Two strictly correlated electrons in a double dot

In the continuous plane, the density ρ is a sum of normalized Gaussians ∝ exp(−a|r − R|²) with centres R on the z axis: weight 1.5 with a = 1 at z = 0 and weight 0.5 with a = 1 at z = 2. At distance d the two electrons repel with 1/d. V is the least mean repulsion of any plan, a joint distribution of their positions with density ρ.

Bounds on V are rounded outwards (lower ones down, upper ones up). Percentages come from the printed numbers.

Let s be the distance from the z axis. Each electron has ⟨z⟩ = 0.5, a variance of 1.25 in z, and ⟨s²⟩ = 0.500. The mean d² is at most 4(1.25 + 0.500), which would need a fixed centre of mass. As 1/d is falling and convex in d², V ≥ 0.377, which misses by 14% of V (in percentages, the best upper bound below stands for V). Independent electrons would repel by 1.00 (uncertified).

Putting them on opposite sides of the axis keeps ρ and maximizes d² = (z − z′)² + (s + s′)², which leaves a transport problem in the half-plane of (z, s). On a mesh, a plan that pairs cells gives an upper bound. A bilinear Kantorovich potential with u(r) + u(r′) ≤ 1/d everywhere gives V ≥ ∫ρu. Both allow for the curvature of 1/d, at most 2/d³, inside the cells, and for the density beyond the mesh.
cells | V ≥ | V ≤ | gap/V | time
18×6 | 0.393 | 0.449 | 13% | 0.2 s
30×10 | 0.4309 | 0.4432 | 2.8% | 0.5 s
48×16 | 0.4378 | 0.4415 | 0.84% | 3 s
72×24 | 0.43949 | 0.44086 | 0.31% | 22 s
108×36 | 0.44004 | 0.44061 | 0.13% | 210 s

Moving the dots, with their shapes fixed (72×24 cells):
centres | V ≥ | V ≤
0, 0.5 | 0.5531 | 0.5555
0, 1 | 0.5203 | 0.5224
0, 3 | 0.3803 | 0.3816

The rest is uncertified, from the finest mesh. For an electron at a given z, the table has the density per unit length, the mean number to its left, its partner's mean position and distance, u on and off the axis, and half the Hartree potential on the axis, which an independent partner would give. Only the potentials' slopes are comparable.
z | per length | number to the left | partner's z | distance | u, s = 0 | u, s = 0.6 | ½v_H
−1 | 0.31 | 0.12 | 0.9 | 2.1 | 0.194 | 0.162 | 0.94
−0.5 | 0.66 | 0.36 | 1.3 | 2.2 | 0.297 | 0.261 | 1.28
0 | 0.85 | 0.75 | 1.6 | 2.4 | 0.376 | 0.335 | 1.47
0.5 | 0.69 | 1.15 | −0.7 | 2.2 | 0.414 | 0.334 | 1.37
1 | 0.42 | 1.42 | −0.6 | 2.1 | 0.305 | 0.256 | 1.14
1.5 | 0.31 | 1.59 | −0.5 | 2.3 | 0.195 | 0.164 | 0.97
2 | 0.30 | 1.75 | −0.2 | 2.5 | 0.102 | 0.082 | 0.85
2.5 | 0.22 | 1.88 | 0.0002 | 2.7 | 0.023 | 0.009 | 0.71
3 | 0.10 | 1.96 | 0.2 | 2.9 | −0.045 | −0.054 | 0.54

The plan has a correlation coefficient of −0.48 along the axis and −0.71 across it. Its mean d² is 5.397, against the limit of 7.00, and d has mean 2.304 and spread 0.30. With 1.42 electrons below z = 1, both lie on one side of it with probability 0.42; the least possible is 0.42, and independence gives 0.59.